A Delsarte–Yudin test of 4 mutually unbiased bases in dimension 8 as a ground state of 1/r³ on ℂP⁷

N = 32 pure states of a system with 8 levels act as classical particles. Unit vectors x and y have the distance r = √(1 − |⟨x,y⟩|²). The energy E sums 1/r³ over all 496 pairs, and E₀ is its minimum. The candidate is 4 of the 9 mutually unbiased bases that are known to exist here.

Bounds are rounded outwards (lower ones down, upper ones up). Unlike other decimals, differences from a bound (also as percentages) use its printed value.

A vector is orthogonal to the 7 others of its basis, and has squared overlap 1/8 with the 24 in other bases.

With t = |⟨x,y⟩|², a pair has f(t) = 1/(1 − t)^(3/2). The zonal polynomials of ℂP⁷ are P₁ = (8t − 1)/7, P₂ = (45t² − 18t + 1)/28, P₃ = (220t³ − 165t² + 30t − 1)/84, … Decimals are calculated from unrounded values, and then rounded.
t | partners n | f | P₁ | P₂ | P₃
0 | 7 | 1 | −1/7 | 1/28 | −1/84
1/8 | 24 | 1.22177 | 0 | −5/256 | 11/1536
So E/N = ½ Σ n f = 18.1612. The candidate's structure factors S_k = 1 + Σ n P_k are S₁ = 0, S₂ = 25/32, S₃ = 209/192, so it's a 1-design. Any configuration's S_k are sums of squares, and for h = Σ c_k P_k,
2E/N = 32c₀ − h(1) + Σ n (f − h) + Σ_(k≥1) c_k S_k.
A bound needs h ≤ f and c₁, c₂, … ≥ 0.

Interpolating f at its own 0, 1/8, 1/8 gives Newton coefficients 1, 1.77413, 2.56264, and h = 1.25291 + 2.169 P₁ + 1.59453 P₂. It proves E₀/N ≥ 17.538, and misses the candidate by (c₂S₂)/2 ≈ 0.623.

With S₁ = 0 the 31 partners have the mean t = 3/31, so Jensen's inequality suggests a tangent there. At t = 3/31, f = 1.16495 and f′ = 1.93464, so the tangent is h = 1.21955 + 1.69281 P₁. The slack f − h = (t − 3/31)² f⁽²⁾(ξ)/2 is nonnegative, like every derivative of f. Hence E₀/N ≥ (32c₀ − h(1))/2 ≈ (32 × 1.21955 − 2.91236)/2, and
18.056 ≤ E₀/N ≤ 18.162.

These bounds differ by 0.106, which is 6.8% of the 1.57 saved over random positions. Of the slack, 74.6% comes from t = 0 and 25.4% from t = 1/8. The candidate is not a ground state: numerical descent reaches a verified E/N ≤ 18.061, which is below the candidate's E/N by 0.100, or 94% of the gap. So 18.056 ≤ E₀/N ≤ 18.061.